A moment bootstrap for the two-orbital Hubbard model on the honeycomb lattice at n = 1

Spin-½ electrons move on an infinite two-dimensional lattice with sites A and B in each cell. Each site i also has a second orbital, labelled i′. Each cell's bonds, with the far end's cell offset in brackets, are A–B, B–A(1,0), B–A(0,1). Each site has three bonds.

  H = Σ_bonds [−t T_ij − t′ T_i′j′] + Σ_sites [U d_i + U₂ d_i′ + ε′ n_i′ + U′ n_i n_i′],

with T_ij = Σ_σ (c†_iσ c_jσ + h.c.), n_i = n_i↑ + n_i↓ and d_i = n_i↑ n_i↓. Here t = 1, t′ = 0.5, U = 4, U₂ = 4, ε′ = 1 and U′ = 4. There is n = 1 electron per site, and e is the ground-state energy per site. Which families of operators raise the lower bound on e most?

Bounds on e are rounded outwards (lower ones down, upper ones up), and a tiny safety margin can shift even round values. Gaps and percentages come from the rounded bounds.

For any operators O_a, the matrix ⟨O_a† O_b⟩ is positive semidefinite. The expectation values (moments) of a ground state averaged over the symmetries of H obey this. So the least energy of all symmetric moments that do, and that have the given density, is a lower bound, which a sum of squares certifies. Sites are named by position, so B10 is site B of cell (1,0). The equations of motion
  [c↑(A11), H] = −[c↑(B01) + c↑(B10) + c↑(B11)] + 4 n↓(A11) c↑(A11) + 4 n(A11′) c↑(A11),
  [c↑(A11′), H] = −0.5 [c↑(B01′) + c↑(B10′) + c↑(B11′)] + c↑(A11′) + 4 n↓(A11′) c↑(A11′) + 4 n(A11) c↑(A11′)
suggest which O to try.

Positive density matrices on single bonds, kept throughout, give e ≥ −2.1623. At that optimum the amplitudes g = ⟨c†_i↑ c_j↑⟩ around the unprimed orbital of a site have Σg² = 3 × 0.4743² ≈ 0.675, above Pauli's limit ⟨n↑⟩(1 − ⟨n↑⟩) = 0.500 × 0.500 ≈ 0.250. Operators are taken from windows: those of radius 0 and 1, counted in bonds, around the sites A00 B00 hold 2 and 6 sites. Taking as O every c_i and c†_i in the largest window gives −1.5486. That optimum has Σg² = 3 × 0.2887² ≈ 0.250. The orbital is empty, spin up, spin down or doubly occupied with probabilities 0.0459, 0.4541, 0.4541 and 0.0459, for which Cauchy–Schwarz allows 0.4541(√0.0459 + √0.0459)² ≈ 0.083, so no state has these moments. Adding all on-site c†cc gives −1.0001.

Upper bounds come from trial states. Uncorrelated sites, filled at random so as to minimize just the on-site terms, have energy 0. A Hartree–Fock state (local spins up to 0.34 per orbital, hardly any net spin) gives e ≤ −0.6738. Separate strips holding 13/15 of the bonds, in matrix-product states of bond dimension 120, give e ≤ −0.6923. A gap is the distance from a lower bound to −0.6923, relative to the energy 0.6923 gained over the uncorrelated sites.

Each round now tries every remaining family and keeps the best. One-site operators fill the window of radius 1, and the others that of radius 0, which has 1 bond. Here a pair i, j is a bond; ñ_i = n_i − 1; b_iσ = (2n_i,−σ − 1)c_iσ; S is the spin. Adjoints and all spin components are included, and an index may be primed. A ground state also has ⟨[H, O]⟩ = 0, which is tried for number-conserving O of low degree whose equation needs no new moments. Each entry is the rise of the rounded lower bound, in percent of the distance 0.3078 from −1.0001 to the upper bound, and 0 stands for anything under 0.05.
family | new moments at first | round 1 | round 2 | round 3
{n_i, n_i², S_i S_i′, c†_i c_i′, S_i, c†_i c_j} | 144 | 0 | 2.3 | 0.1
{c_i c_i, c_i c_j} | 37 | 0 | 0 | 0
ñ_i c_j | 78 | 0.4 | 1.2 | 1.3
S_i c_j | 94 | 1.6 | 4.5 | kept
c†_i c_j c_j | 78 | 0.3 | 0.2 | 0.1
S_i S_j | 0 | 0 | 0 | 0
ñ_i ñ_j | 0 | 0 | 0 | 0
{c†_i b_j, b†_i b_j} | 0 | 0 | 0 | 0
S_i b_j | 94 | 2.1 | kept | kept
ñ_i b_j | 78 | 1.5 | 1.4 | 1.1
⟨[H, O]⟩ = 0 | 0 | 0 | 0 | 0
Once S_i b_j is in, the gain from S_i c_j grows from 1.6% to 4.5%. Once S_i b_j is in, the gain from {n_i, n_i², S_i S_i′, c†_i c_i′, S_i, c†_i c_j} grows from 0% to 2.3%. Most of what {n_i, n_i², S_i S_i′, c†_i c_i′, S_i, c†_i c_j} offered in round 2 is also supplied by S_i c_j.

In the ladder each row adds to those above it. The last columns are some uncertified means at one optimum. Sums and limits use their unrounded values.
added | moments | largest matrix | seconds for this solve alone | lower bound | gap | d_i | n_i n_i′ | n_i′ | T_ij | T_i′j′ | Σg² | its Cauchy–Schwarz limit
bonds only | 512 | 36 | 0.7 | −2.1623 | 212% | 0.171 | 0.000 | 0.000 | 1.897 | 0.000 | 0.675 | 0.225
c_i | 521 | 36 | 0.9 | −1.5486 | 124% | 0.046 | 0.000 | 0.000 | 1.155 | 0.000 | 0.250 | 0.083
on-site c†cc | 686 | 60 | 2 | −1.0001 | 44% | 0.125 | 0.001 | 0.002 | 1.000 | 0.004 | 0.187 | 0.188
S_i b_j | 780 | 68 | 2 | −0.9937 | 44% | 0.116 | 0.010 | 0.040 | 0.987 | 0.079 | 0.182 | 0.197
S_i c_j | 866 | 76 | 2 | −0.9798 | 42% | 0.121 | 0.010 | 0.039 | 0.989 | 0.076 | 0.184 | 0.201
ñ_i c_j | 944 | 84 | 2 | −0.9757 | 41% | 0.134 | 0.000 | 0.000 | 1.007 | 0.000 | 0.190 | 0.196
all the others at once | 1403 | 100 | 4 | −0.9730 | 41% | 0.141 | 0.000 | 0.00001 | 1.024 | 0.00001 | 0.197 | 0.202
A spin with three neighbours has Σ_j S_i·S_j ≥ −1.25. In the row 'S_i b_j', the unprimed orbital of a site holds a spin with probability 0.728, which allows −0.910, yet the sum is −1.367. The later rows respect this to 0.01 on that orbital.

From the bound −0.9757 after round 3, leaving out on-site c†cc costs 0.3320; c_i costs 0.2750; S_i b_j costs 0.0165; S_i c_j costs 0.0143; ñ_i c_j costs 0.0041.

The gap 0.2807 of the best bound splits among the terms of H by the difference of their uncertified means:
term | coefficient per site | mean in the bound | in the best trial state | part of the gap
d_i | 4 | 0.141 | 0.123 | −0.072
T_ij | −1.5 | 1.024 | 0.789 | 0.353
Four smaller terms, not listed, make up −0.000003.

Result: −0.9730 ≤ e ≤ −0.6923, a gap of 41%. The best mean-field energy found, −0.6738, is too high by 0.0185 to 0.2992.